Two-sided bounds on the π ionization energies of phosphinine

Phosphinine, C₅H₅P, is the planar ring P–CH–CH–CH–CH–CH, numbered 1 to 6 in that order. The ring atoms lie on a circle in the yz plane, with z pointing from its centre to P1 and numbers increasing from +z towards +y, and outside bonds are radial. Its bonds, and their symmetric copies, are P1–C2 = 1.74, C2–C3 = 1.40, C3–C4 = 1.40 and C–H = 1.09 Å. Ĥ is the Coulomb Hamiltonian of 6 π electrons (44 more are frozen) in 6 orbitals: π₁² π₂² π₃² of Hartree–Fock (RHF) in cc-pVDZ, and the 3 virtual π combinations closest to the STO-3G space. Its rounded integrals define a finite-basis problem, not the continuum one. Energies are in eV, with totals counted from E(RHF) = −532.973 Eh. The Fock levels are π₁ −13.37 (23% on C4), π₂ −9.74 (27% each on C2 and C6), π₃ −8.65 (39% on P1), π₄ 4.59 (44% on P1), π₅ 6.03 (27% each on C3 and C5) and π₆ 11.28 (26% on C4). Percentages are uncertified weights of orbitals on atoms and, below, of vectors in excitations i → a of the RHF determinant (only the largest are listed).

ψ is the lowest of 95 ¹A₁ states (in C₂v). Bound the vertical ionization energies I₁ ≤ I₂ ≤ …, counted within each symmetry, to ²B₁ and ²A₂ states of C₅H₅P⁺ in the same orbitals, with trial spaces of up to n + 1 holes and n particles (1h, 2h1p, …) and sharp floors under higher levels. Bounds are rounded outwards. Widths are taken from the printed bounds; other table entries, intermediate steps and diagnostics use unrounded values.

As exceptions, the intervals for I + ε and comparisons between bounds come from the printed numbers. In the tables, the Ritz value θ₁ is an upper bound, and so is rounded up.

A converged Temple bound fixes ψ's energy at −1.7257. Counted from there, Ritz values θ_j are upper bounds on I_j. Let W be the Gram matrix of their residuals, with W₁₁ = σ₁². Let β_m be level m + 1, rounded down after an untimed diagonalization and proved by a Cholesky factorization, so that I_(m+1) ≥ β_m. If θ_m < β_m, the eigenvalues of the m×m matrix θ_j δ_jk − W_jk/√((β_m − θ_j)(β_m − θ_k)) are lower bounds on I₁ to I_m (Lehmann; Temple for m = 1).

²B₁ has 108 states, beginning with 92% π₃ hole, 72% π₁ hole, 65% π₃² → π₄ and 36% π₂ π₃ → π₅, and β₁ = 12.26, β₂ = 14.56 and β₃ = 16.50. The bare π₃ hole has θ = 8.648 + 1.726, and 26% of its variance is from 2h1p terms; its largest part is 17% π₁ π₂ π₃ → π₅ π₆. At 3h2p, θ₁ = 8.858, θ₂ = 12.349, W₁₁ = 1.948, W₂₂ = 2.868 and |W₁₂| = 0.04944. Temple gives I₁ ≥ 8.858 − 1.948/(12.26 − 8.858) ≈ 8.28. For m = 2 the diagonal is 8.858 − 1.948/5.702 = 8.52 and 12.349 − 2.868/2.211 = 11.05, and the coupling 0.04944/√(5.702×2.211) = 0.0139, so I₁ ≥ 8.51 and I₂ ≥ 11.05.
space | size | ms | θ₁ | σ₁ | I₁ ≥ (m = 1) | I₁ ≥ (m = 2) | I₁ ≥ (m = 3) | I₂ without β₁
1h | 2 | 0.4 | 10.38 | 5.48 | −5.52 | – | – | ≤ 15.10
2h1p | 16 | 0.4 | 9.80 | 4.66 | 0.97 | −5.72 | −15.36 | [6.05, 13.42]
3h2p | 54 | 0.7 | 8.86 | 1.40 | 8.28 | 8.51 | 3.00 | [11.05, 12.35]
4h3p | 92 | 0.9 | 8.823 | 0.843 | 8.615 | 8.697 | 8.729 | [12.08, 12.29]
5h4p | 106 | 1 | 8.8065 | 0.0566 | 8.8055 | 8.8058 | 8.8060 | [12.2597, 12.2603]
At 4h3p, m = 3 is 2.2 times as tight as Temple. At 3h2p, m = 3 is 10 times looser than Temple.

²A₂ has 102 states, beginning with 89% π₂ hole, 56% π₂ π₃ → π₄, 35% π₂ π₃ → π₄ and 46% π₂² → π₅, and β₁ = 15.41, β₂ = 16.37 and β₃ = 17.56. The bare π₂ hole has θ = 9.738 + 1.726, and 33% of its variance is from 2h1p terms; its largest part is 13% π₁ π₂ → π₄. At 2h1p, Temple gives I₁ ≥ 10.652 − 4.445²/(15.41 − 10.652) ≈ 6.49.
space | size | ms | θ₁ | σ₁ | I₁ ≥ (m = 1) | I₁ ≥ (m = 2) | I₁ ≥ (m = 3)
1h | 1 | 0.3 | 11.47 | 5.49 | 3.83 | – | –
2h1p | 14 | 0.5 | 10.66 | 4.44 | 6.49 | – | –
3h2p | 51 | 0.6 | 9.79 | 1.51 | 9.37 | −3.98 | 0.69
4h3p | 88 | 1 | 9.734 | 0.806 | 9.619 | 9.635 | 9.650
5h4p | 101 | 1 | 9.7185 | 0.0380 | 9.7181 | 9.7182 | 9.7182
At 4h3p, m = 3 is 1.4 times as tight as Temple. At 3h2p, m = 2 is 33 times looser than Temple.

The best bounds, including those from β, compare with Koopmans' theorem (ε is the Fock level, as rounded) as follows, for the distinct tabulated levels enclosed to within 2 eV:
state | largest part | I | width/I | Koopmans' −ε | I + ε
1 ²B₁ | 92% π₃ hole | [8.8060, 8.8065] | 0.0057% | 8.65 | [0.1560, 0.1565]
1 ²A₂ | 89% π₂ hole | [9.7182, 9.7185] | 0.0031% | 9.74 | [−0.0218, −0.0215]
2 ²B₁ | 72% π₁ hole | [12.26, 12.2603] | 0.0024% | 13.37 | [−1.1100, −1.1097]